Is there a gap in a qutrit chain with the moves 111 ↔ 201 and 211 ↔ 220?

Each site of an infinite chain has the states |0⟩, |1⟩, |2⟩, and H = Σhᵢ, where hᵢ acts on 3 consecutive sites as P₁ + P₂ + (1/2)P₃, with orthogonal projectors on
P₁: 2|111⟩ + 3|201⟩
P₂: 2|211⟩ − |220⟩
P₃: the span of |100⟩, |101⟩, |222⟩
Bound Δ, the infimum of the positive spectrum over all finite defects and domain walls between zero-energy states.

All bounds are rounded outwards (lower ones down, upper ones up). The percentage width comes from the printed bounds.

The moves conserve the count N(1) + 2N(2). Up to period 3, the repeating patterns on which no term acts are 0, 02, 12, 002, 021 and 122.

Upper bounds. H maps a finite defect in such patterns only to other shapes and positions of it, and any positive level among these is at least Δ. A search of thousands of defects for low levels gave these examples:
- …000 111 000… and …000 201 000… form a closed class, which stays in place. On it 26H = [[21,12], [12,31]]. Here the lowest level is 1/2.
- …000 22 000… and …000 211 000… form a closed class, which stays in place. On it 10H = [[2,−4], [−4,13]]. Here the lowest level is (15 − √185)/20 ≤ 0.06993.
- …000 21101112 000…, …000 22001112 000…, …000 21102012 000… and …000 22002012 000… form a closed class, which stays in place. On it 130H = [[209,−52,60,0], [−52,66,0,60], [60,0,194,−52], [0,60,−52,116]]. Here the lowest level is at most 0.04992, a root of 130x³ − 455x² + 383x − 18.

On 4 sites, h₁+h₂ splits the strings on which it acts into connected classes:
0100 (and 14 more with this spectrum): 1/2
0111 0201 (and 6 more with this spectrum): [[4,6], [6,9]]/13, eigenvalues 0, 1
1111 1201 2011: [[8,6,6], [6,9,0], [6,0,9]]/13, eigenvalues 0, 9/13, 17/13
2111 2201: [[72,4], [4,58]]/65, characteristic polynomial 65x² − 130x + 64, eigenvalues (65 − √65)/65, (65 + √65)/65
2211 2220: [[8,−4], [−4,7]]/10, characteristic polynomial 10x² − 15x + 4, eigenvalues (15 − √65)/20, (15 + √65)/20
2222: 1

On 5 sites, h₁+h₂+h₃ has these lowest classes:
00100 (and 52 more with this spectrum): 1/2
01111 01201 02011 (and 2 more with this spectrum): [[8,6,6], [6,9,0], [6,0,9]]/13, eigenvalues 0, 9/13, 17/13
02211 02220 (and 3 more with this spectrum): [[8,−4], [−4,7]]/10, characteristic polynomial 10x² − 15x + 4, eigenvalues (15 − √65)/20, (15 + √65)/20
10111 10201: [[21,12], [12,18]]/26, characteristic polynomial 26x² − 39x + 9, eigenvalues (39 − 3√65)/52, (39 + 3√65)/52
11100 20100 (and 1 more with this spectrum): [[21,12], [12,31]]/26, eigenvalues 1/2, 3/2
11111 11201 12011 20111 20201: [[12,6,6,6,0], [6,9,0,0,0], [6,0,9,0,0], [6,0,0,13,6], [0,0,0,6,9]]/13, characteristic polynomial x(13x − 9)(13x − 15)(169x² − 364x + 123), eigenvalues 0, (14 − √73)/13, 9/13, 15/13, (14 + √73)/13
21100 22000 (and 1 more with this spectrum): [[13,−4], [−4,2]]/10, characteristic polynomial 10x² − 15x + 1, eigenvalues (15 − √185)/20, (15 + √185)/20
21111 21201 22011: [[92,30,4], [30,45,0], [4,0,58]]/65, characteristic polynomial 845x³ − 2535x² + 2234x − 576, eigenvalues 0.466, 0.890, 1.64

Lower bounds. Let εₘ be the least nonzero level of m consecutive terms with open ends. Terms more than 2 apart commute, so their products are ≥ 0, and ‖h‖ ≤ 1. Squaring the block and adding its translates, as Knabe did, then gives Δ ≥ (mεₘ − 2²)/(m − 2), which no length below makes positive. More flexibly, a semidefinite program makes Σᵢⱼhᵢhⱼ/(m − |i − j|) − γΣhᵢ/m + Y⊗1 − 1⊗Y ≥ 0 on the block, where Y acts on the excited states of m − 1 terms, within each class of strings that they connect. Over all translates Y cancels and only distant products are missing, so H² ≥ γH and Δ ≥ γ.
m | largest matrix | εₘ ≥ | in the class of | unknowns in Y | γ | seconds
3 | 5 | 0.0699 | 21100 | 32 | fails (≈ −0.18) | 0.07
4 | 8 | 0.0699 | 021100 | 150 | fails (≈ −0.060) | 0.2
5 | 13 | 0.0499 | 2110111 | 609 | 0.0388 | 5

What mattered at m = 5. Each version of that inequality is limited by a worst block state (uncertified), whose products at distance 0, 1, … add up to about the best γ, in units of its energy. With Y = 0 it has 15, 12, 35, 19, 19% of its energy on successive terms (averaged over degenerate states), whereas Y forces equal shares.
version | % of its energy in the leading parts of h | products by distance | γ
Y = 0 | P₃: 62, P₂: 38 | 0.692, ≈0, −1.026, ≈0, ≈0 | none
no products beyond distance 2 | P₁: 100 | 1.000, −0.151, −0.996 | none
full | P₃: 65, P₂: 23, P₁: 12 | 0.6748, −0.0154, −0.6575, 0.0024, 0.0346 | 0.0388

So 0.0388 ≤ Δ ≤ 0.04992, a width of 22% of the upper bound.